A Landau-level droplet of seven spin-polarized fermions at L = 37 with Gaussian repulsion: bounds from smaller clusters

Seven spin-polarized fermions in the plane are restricted to one Landau level, with orbitals of angular momentum 0, 1, 2, … and total angular momentum L = 37, which leaves 164 states. A pair of relative angular momentum m (odd) has the energy V_m = (1/2)^m, as for a Gaussian potential in the lowest level. Bound the least interaction energy E.

Bounds are rounded outwards (lower ones down, upper ones up), the certificate's constant down, and the first term of each S(x) up. Gaps come from the printed numbers.

The energy is Σ V_m n_m, where n_m ≥ 0 is the mean number of pairs with that m, so conditions on the n_m bound it from below. The m of the 21 pairs sum to 7/2 times the part of L that isn't in the centre of mass, so Σ m n_m ≤ 7·37/2 = 129.5, a mean m ≤ 37/6. The optimum, on the convex hull of V_m, is n₅ = 8.75 and n₇ = 12.25, with V₅ = 1/32 and V₇ = 1/128, so E ≥ 8.75·(1/32) + 12.25·(1/128) → 0.36.

The guiding-centre structure factor at wave number √x is a mean square. Averaged over directions, that says S(x) = 3.5 exp(x/2) + Σ n_m L_m(x) ≥ 0, with Laguerre's L_m. With the first term rounded up, that optimum has S(0.6) ≈ 4.73 + 8.75·(−0.534) + 12.25·(−0.504) ≈ −6.1. Imposing it at 19 points up to x = 5 gives 1.60, at n₃ ≈ 12.73, n₅ ≈ 0.343, n₁₁ ≈ 6.71 and n₁₃ ≈ 1.21 (rounded afterwards). The rounded certificate is V_m ≥ 0.2839 − 0.0231 m + 0.261 L_m(0.6) + 0.018 L_m(1.5) for m = 1, 3, …, 37, so E ≥ 21·0.2839 − 0.0231·129.5 − 0.261·4.73 − 0.018·7.41 ≥ 1.60.

Clusters give another bound. Let e_k(M) be the least energy of k particles with angular momentum M. Any k of the seven have the same energy per pair as the whole, and a mean internal M ≤ 37(k − 1)/6, so the lower convex hull of e_k over all M ≤ 37 bounds that energy. Only M near the mean are listed, but the hull also takes in the others, bounded by diagonalization or by the hull for k − 1.
k = 3, mean M ≤ 37/3: for M = 8 to 17, e₃ ≥ 0.531, 0.2111, 0.2111, 0.2111, 0.0885, 0.0885, 0.0885, 0.0354, 0.0354, 0.0354. The hull rests on M = 12 and 15, so E ≥ (21/3)·[(8/9)·0.0885 + (1/9)·0.0354] ≥ 0.57.
k = 4, mean M ≤ 37/2: for M = 14 to 23, e₄ ≥ 0.6183, 0.6183, 0.6068, 0.592, 0.3196, 0.3196, 0.3109, 0.2966, 0.1796, 0.1796. The hull rests on M = 18 and 22, so E ≥ (21/6)·[(7/8)·0.3196 + (1/8)·0.1796] ≥ 1.05.
k = 5, mean M ≤ 74/3: for M = 20 to 29, e₅ ≥ 1.2033, 1.2033, 1.0377, 1.0377, 1.0081, 0.7468, 0.7468, 0.719, 0.7013, 0.6647. The hull rests on M = 20 and 25, so E ≥ (21/10)·[(1/15)·1.2033 + (14/15)·0.7468] ≥ 1.63.
k = 6, mean M ≤ 185/6: for M = 26 to 35, e₆ ≥ 2.0822, 1.9094, 1.9094, 1.7652, 1.5104, 1.5104, 1.5104, 1.3296, 1.3296, 1.1066. The hull rests on M = 30 and 35, so E ≥ (21/15)·[(5/6)·1.5104 + (1/6)·1.1066] ≥ 2.02.

From above, the best single configuration, in the orbitals 2, 3, 4, 5, 6, 7, 10, has n₁, n₃, …, n₁₅ ≈ 4.83, 3.29, 3.34, 3.31, 2.63, 1.82, 1.02, 0.46 and, from all its unrounded n_m, E ≤ 2.97. Diagonalization gives 3.29, 5.66, 4.08, 2.36, 1.47, 1.39, 1.28, 0.89 and E ≤ 2.51, with one unit of L in the centre of mass.
bound | largest matrix | E ≥ | gap/2.51 | time
pairs | 1 | 0.36 | 86% | –
pairs and S(x) | 1 | 1.60 | 36% | 8 ms
k = 3 | 24 | 0.57 | 77% | 20 ms
k = 4 | 108 | 1.05 | 58% | 20 ms
k = 5 | 480 | 1.63 | 35% | 0.1 s
k = 6 | 391 | 2.02 | 20% | 90 ms

For L = 34 to 39, the best of these methods, rerun at each L, put E in [2.38, 2.81], [2.24, 2.70], [2.11, 2.51], [2.02, 2.51], [1.92, 2.35], [1.83, 2.12].